Bazley against Temple for (K⁻, π⁻, ¹⁴N)

With rounded mass ratios and Coulomb forces alone, (K⁻, π⁻, ¹⁴N) has masses 7/2, 1 and 93 and charges −1, −1 and 7. In the 3D continuum (ħ = 1),
H = p₁²/7 + p₂²/2 + p₃²/186 + 1/r₁₂ − 7/r₁₃ − 7/r₂₃.
E is the bottom of the spectrum at zero total momentum.

Final and intermediate bounds are rounded outwards (lower ones down, upper ones up), with the masses around a fixed centre rounded up. Gaps come from the printed bounds.

1. Bazley's projection. Since p₃² = (p₁ + p₂)² = 2p₁²/3 − 2p₂² + 3((1/3)p₁ + p₂)², the kinetic energy is at least that of masses 3.42 and 1.03 around a fixed centre. Without 1/r₁₂ the ground state is exp(−23.94r₁₃ − 7.21r₂₃), at −83.79 − 25.235 = −109.025, and the next level is 18.92625 higher. That alone gives E ≥ −109.025. The bare ground state has ⟨r₁₂⟩ = 3/47.88 + 3/14.42 − (3·23.94² + 7·23.94·7.21 + 3·7.21²)/(2·31.15³) ≤ 0.2197, so by Cauchy–Schwarz 1/r₁₂ is at least 1/0.2197 times its projector. That lifts this one state and leaves the next level where it is.
E ≥ −109.025 + min(1/0.2197, 18.92625) ≥ −104.474. It also shows that H's second level is at least −90.099.

2. Unscreened exponents. For ψ = exp(−23.6r₁₃ − 6.93r₂₃),
Hψ/ψ = −695468321/6510000 − 11/(3255r₁₃) + 7/(1550r₂₃) + 1/r₁₂ − (13629/7750)·cos θ, with θ the angle at 3.
1/r₁₃ has mean and standard deviation 23.6, and 1/r₂₃ has 6.93; cos θ has mean 0 and variance 1/3. These are independent. Particle 2's cloud has the potential 1/r − (6.93 + 1/r)e^(−13.86r), and ⟨1/r₁₂²⟩ = ∫k dk/((1 + k²/2227.84)(1 + k²/192.0996))².
⟨1/r₁₂⟩ = 23.6·6.93·(23.6² + 3·23.6·6.93 + 6.93²)/30.53³ ≈ 6.296922
⟨1/r₁₂²⟩ = 2·163.548²·604.9849/508.9351² − 8·163.548⁴·ln(23.6/6.93)/508.9351³ ≈ 71.74558, so Var(1/r₁₂) ≈ 32.094
⟨1/(r₁₂r₁₃)⟩ = 23.6²·6.93·37.46/30.53² ≈ 155.1213, so their covariance is about 6.5139
⟨1/(r₁₂r₂₃)⟩ = 6.93²·23.6·54.13/30.53² ≈ 65.82076, so their covariance is about 22.183
⟨cos θ/r₁₂⟩ = 163.548²/30.53³ ≈ 0.93996
H's mean is −695468321/6510000 − (11/3255)·23.6 + (7/1550)·6.93 + 6.296922, between −100.583 and −100.582, so E ≤ −100.582. Its variance, about ((11/3255)·23.6)² + ((7/1550)·6.93)² + (13629/7750)²/3 + 32.094 − (22/3255)·6.5139 + (7/775)·22.183 − (13629/3875)·0.93996, is at most 29.99.
Temple's inequality, mean − variance/(second level − mean), gives E ≥ −100.583 − 29.99/(100.582 − 90.099) ≥ −103.444.

3. Screened exponents. For ψ = exp(−23.5r₁₃ − 6r₂₃),
Hψ/ψ = −521089/5208 − 43/(1302r₁₃) − 29/(31r₂₃) + 1/r₁₂ − (47/31)·cos θ.
1/r₁₃ has mean and standard deviation 23.5, and 1/r₂₃ has 6.
⟨1/r₁₂⟩ = 23.5·6·(23.5² + 3·23.5·6 + 6²)/29.5³ ≈ 5.554073
⟨1/r₁₂²⟩ = 2·141²·588.25/516.25² − 8·141⁴·ln(23.5/6)/516.25³ ≈ 56.38686, so Var(1/r₁₂) ≈ 25.539
⟨1/(r₁₂r₁₃)⟩ = 23.5²·6·35.5/29.5² ≈ 135.1672, so their covariance is about 4.6465
⟨1/(r₁₂r₂₃)⟩ = 6²·23.5·53/29.5² ≈ 51.52313, so their covariance is about 18.199
⟨cos θ/r₁₂⟩ = 141²/29.5³ ≈ 0.77441
H's mean is −521089/5208 − (43/1302)·23.5 − (29/31)·6 + 5.554073, between −100.891 and −100.890, so E ≤ −100.890. Its variance, about ((43/1302)·23.5)² + ((29/31)·6)² + (47/31)²/3 + 25.539 − (43/651)·4.6465 − (58/31)·18.199 − (94/31)·0.77441, is at most 21.71.
Temple's inequality gives E ≥ −100.891 − 21.71/(100.890 − 90.099) ≥ −102.903.

4. Retuned exponents, aimed at Temple's bound. For ψ = exp(−23.6r₁₃ − 6.4r₂₃),
Hψ/ψ = −1680562/16275 − 11/(3255r₁₃) − 247/(465r₂₃) + 1/r₁₂ − (3776/2325)·cos θ.
1/r₁₃ has mean and standard deviation 23.6, and 1/r₂₃ has 6.4.
⟨1/r₁₂⟩ = 23.6·6.4·(23.6² + 3·23.6·6.4 + 6.4²)/30³ ≈ 5.879596
⟨1/r₁₂²⟩ = 2·151.04²·597.92/516² − 8·151.04⁴·ln(23.6/6.4)/516³ ≈ 62.91480, so Var(1/r₁₂) ≈ 28.345
⟨1/(r₁₂r₁₃)⟩ = 23.6²·6.4·36.4/30² ≈ 144.1660, so their covariance is about 5.4075
⟨1/(r₁₂r₂₃)⟩ = 6.4²·23.6·53.6/30² ≈ 57.56974, so their covariance is about 19.940
⟨cos θ/r₁₂⟩ = 151.04²/30³ ≈ 0.84493
H's mean is −1680562/16275 − (11/3255)·23.6 − (247/465)·6.4 + 5.879596, between −100.861 and −100.860, so E ≤ −100.860. Its variance, about ((11/3255)·23.6)² + ((247/465)·6.4)² + (3776/2325)²/3 + 28.345 − (22/3255)·5.4075 − (494/465)·19.940 − (7552/2325)·0.84493, is at most 16.83.
Temple's inequality gives E ≥ −100.861 − 16.83/(100.860 − 90.099) ≥ −102.425.

Result: −102.425 ≤ E ≤ −100.890. Relative to the trial state's total binding, 100.890, the gaps are 8.1% (no repulsion), 3.6% (Bazley), 2.5% (Temple, unscreened exponents), 2.0% (Temple, screened exponents) and 1.5% (Temple, retuned exponents). A large basis gives −100.921 (uncertified), 1.504 above the lower bound and 0.031 below the upper. By Eckart's inequality, the ground state's weight in exp(−23.5r₁₃ − 6r₂₃) is at least (100.890 − 90.099)/(102.425 − 90.099) ≥ 0.87.